The saturation field of the extended Hubbard model on a chain with four-rings and four sites per cell

Spin-½ electrons move on an infinite one-dimensional lattice with sites A, B, C and D in each cell. Each cell's bonds, with the far end's cell offset in brackets, are of four types:
  α: A–D
  β: B–D, C–D
  γ: A–A(1)
  δ: D–D(1)
Coordination numbers are 3 for A, 1 for B and C, and 5 for D.

  H = Σ_bonds [−t T_ij + V q_i q_j] + Σ_sites (U/2) q_i²,

with T_ij = Σ_σ (c†_iσ c_jσ + h.c.) and q_i = n_i − 1. Here t = 1, V = 1 and U = 6. There is n = 1 electron per site. A field adds −ω times the total Sᶻ. What is the least ω = ω_c at which the state with all spins up is a ground state?

Bounds are rounded outwards (lower ones down, upper ones up), and Lanczos's values of Δ up; a tiny safety margin can shift even round values. Percentages come from the printed bounds.

A lower bound on ω_c. The polarized state cannot hop, and is an eigenstate of H with energy 0 per site. If one flipped spin changes H by Δ, a dilute gas of them wins for ω < −Δ. Apply −S⁻_A + 2 S⁻_D, summed over the cells R with phase exp(ikR) at k = π. Lanczos's recursion from this state has the diagonal elements 0, 5, 4335/743, ≈5.9105, ≈5.9240 and squared couplings 14.8, 2972/185, ≈12.020, ≈9.2085. Numbers marked ≈ are rounded from exact fractions, which the later steps use. Two vectors give Δ = 2.5 − √(6.25 + 14.8) ≤ −2.0880, and further ones −2.5991, −2.7094 and −2.7280.
A larger basis has every configuration, up to translation, that H reaches in a few steps from a flip within one site. With 132 of them, the lowest Δ is about −1.415 at k = 0, −1.506 at π/6, −1.756 at π/3, −2.095 at π/2, −2.421 at 2π/3, −2.651 at 5π/6 and −2.734 at π. At k = π the proved bounds are:
steps | configurations | ω_c is at least
1 | 14 | 2.1472
2 | 36 | 2.6247
3 | 68 | 2.7178
4 | 100 | 2.7318
6 | 164 | 2.7341
Going on to 356 configurations adds nothing at this precision.
The flip can also fall apart. A hole at k = π changes H by at most −0.3429, and a distant down electron at k = 0 by at most −0.3429, so ω_c ≥ 0.6858, which is no better.

An upper bound. Spread the terms of one cell of H − ωSᶻ over equivalent places in a cluster operator h, or in several (I, II, …). The whole is then a positive sum of symmetric copies of these, so if all spins up is lowest in each, it is an exact ground state. The table has the least ω for which this was proved, with each type of term's total shared equally and with the shares optimized. In equal sharing, each of several clusters counts once for every symmetric copy that it has per cell. The equivalent sites are B ~ C. Sites are named by position, so B1 is site B of cell 1.
row | sites | bonds | equal weights | optimized | excess over 2.7341 | seconds
(a) | A0 D0; B0 D0; A0 A1; D0 D1 | 1α; 1β; 1γ; 1δ | 9.513 | 5.135 | 88% | 0.1
(b) | A0 B0 D0; A0 D0 A1; A0 D0 D1 | 1α 1β; 1α 1γ; 1α 1δ | 7.281 | 4.164 | 52% | 0.4
(c) | A0 B0 D0; B0 D0 D1; A0 A1 A2 | 1α 1β; 1β 1δ; 2γ | 6.459 | 4.755 | 74% | 0.4
(d) | A0 D0 A1 D1; A0 B0 C0 D0 | 2α 1γ 1δ; 1α 2β | 5.487 | 3.998 | 46% | 0.3
(e) | A0 B0 D0 A1; B0 C0 D0 D1 | 1α 1β 1γ; 2β 1δ | 7.626 | 4.383 | 60% | 0.4
(f) | A0 B0 D0 A1 D1 | 2α 1β 1γ 1δ | 4.051 | 3.857 | 41% | 0.3
(g) | A0 B0 C0 D0 A1 D1 | 2α 2β 1γ 1δ | 3.948 | 3.784 | 38% | 0.7
(h) | A0 D0 A1 B1 D1 A2 | 2α 1β 2γ 1δ | 4.175 | 3.761 | 38% | 1
(i) | A0 D0 A1 B1 D1 A2 D2 | 3α 1β 2γ 2δ | 4.566 | 3.221 | 18% | 2
(j) | A0 D0 A1 B1 C1 D1 D2 | 2α 2β 1γ 2δ | 4.620 | 3.313 | 21% | 2

Row (a), with sites numbered from 1 as listed, has bonds α 12 in I, β 12 in II, γ 12 in III and δ 12 in IV. At ω = 5.14, take
  h on I = −T_12 + 1.374 q_1² + 0.659 q_2² + q_1 q_2 − 1.713 Sᶻ_1 − 1.407 Sᶻ_2.
  h on II = −2 T_12 + 6 q_1² − 0.1 q_2² + 2 q_1 q_2 − 10.28 Sᶻ_1 − 0.92 Sᶻ_2.
  h on III = −T_12 + 1.626(q_1² + q_2²)/2 + q_1 q_2 − 3.427(Sᶻ_1 + Sᶻ_2)/2.
  h on IV = −T_12 + 2.441(q_1² + q_2²)/2 + q_1 q_2 − 2.813(Sᶻ_1 + Sᶻ_2)/2.
All spins up has −1.56, −5.6, −1.7135 and −1.4065. With Sᶻ lower by ½, 1, 3/2, … the lowest levels exceed that by about 0.71, 0.001, 2.32, 3.12 on I; 0.0009, 0.002, 9.23, 11.20 on II; 0.67, 0.002, 2.38, 3.43 on III; 0.92, 0.001, 2.33, 2.81 on IV. So ω_c ≤ 5.14. The table's 5.135 has a separate certificate, not shown, with less rounded coefficients.

Row (c) has bonds α 13, β 23 in I, β 12, δ 23 in II and γ 12 23 in III. At ω = 4.76, take
  h on I = −T_13 − 0.737 T_23 + 1.476 q_1² + 1.123 q_2² + 0.382 q_3² + q_1 q_3 − 1.238 q_2 q_3 − 1.952 Sᶻ_1 − 3.503 Sᶻ_2 − 1.611 Sᶻ_3.
  h on II = −1.263 T_12 − T_23 + 4.877 q_1² + 3.026 q_2² − 0.408 q_3² + 3.238 q_1 q_2 + q_2 q_3 − 6.017 Sᶻ_1 − 1.793 Sᶻ_2 − 1.356 Sᶻ_3.
  h on III = −(T_12 + T_23)/2 + 0.299(q_1² + q_3²)/2 + 1.225 q_2² + (q_1 q_2 + q_2 q_3)/2 − 1.405(Sᶻ_1 + Sᶻ_3)/2 − 1.403 Sᶻ_2.
All spins up has −3.533, −4.583 and −1.404. The levels exceed that by about 0.46, 0.001, 2.10, 3.15, 5.54, 7.07 on I; 0.001, 0.002, 1.29, 2.65, 7.75, 9.17 on II; 0.21, 0.001, 0.38, 0.66, 2.17, 2.81 on III. So ω_c ≤ 4.76. The table's 4.755 has a separate certificate.

Row (f) has bonds α 13 45, β 23, γ 14, δ 35. At ω = 3.86, take
  h = −0.986 T_13 − 0.014 T_45 − 2 T_23 − T_14 − T_35 + 3.335 q_1² − 0.335 q_4² + 6 q_2² + 2.918 q_3² + 0.082 q_5² + 1.562 q_1 q_3 − 0.562 q_4 q_5 + 2 q_2 q_3 + q_1 q_4 + q_3 q_5 − 2.571 Sᶻ_1 − 1.289 Sᶻ_4 − 7.72 Sᶻ_2 − 2.58 Sᶻ_3 − 1.28 Sᶻ_5.
All spins up has −7.72. The levels exceed that by about 0.06, 0.002, 0.01, 0.49, 1.92, 3.04, 5.48, 6.80, 14.00, 15.44. So ω_c ≤ 3.86. The table's 3.857 has a separate certificate.

Row (g) has bonds α 14 56, β 24 34, γ 15, δ 46. At ω = 3.79, take
  h = −0.992 T_14 − 0.008 T_56 − 2(T_24 + T_34)/2 − T_15 − T_46 + 3.339 q_1² − 0.339 q_5² + 6(q_2² + q_3²)/2 + 2.915 q_4² + 0.085 q_6² + 1.563 q_1 q_4 − 0.563 q_5 q_6 + 2(q_2 q_4 + q_3 q_4)/2 + q_1 q_5 + q_4 q_6 − 2.505 Sᶻ_1 − 1.285 Sᶻ_5 − 7.58(Sᶻ_2 + Sᶻ_3)/2 − 2.491 Sᶻ_4 − 1.299 Sᶻ_6.
All spins up has −7.58. The levels exceed that by about 0.06, 0.003, 0.005, 0.47, 1.88, 3.00, 5.26, 6.60, 9.09, 10.43, 13.77, 15.16. So ω_c ≤ 3.79. The table's 3.784 has a separate certificate.

Row (i) is best, and equal weights reach only 3.948. Result: 2.7341 ≤ ω_c ≤ 3.221. So no larger complex can lie more than 0.4869 per flip below the best of the trial states. The upper bound comes from row (i), by a separate certificate that is not shown.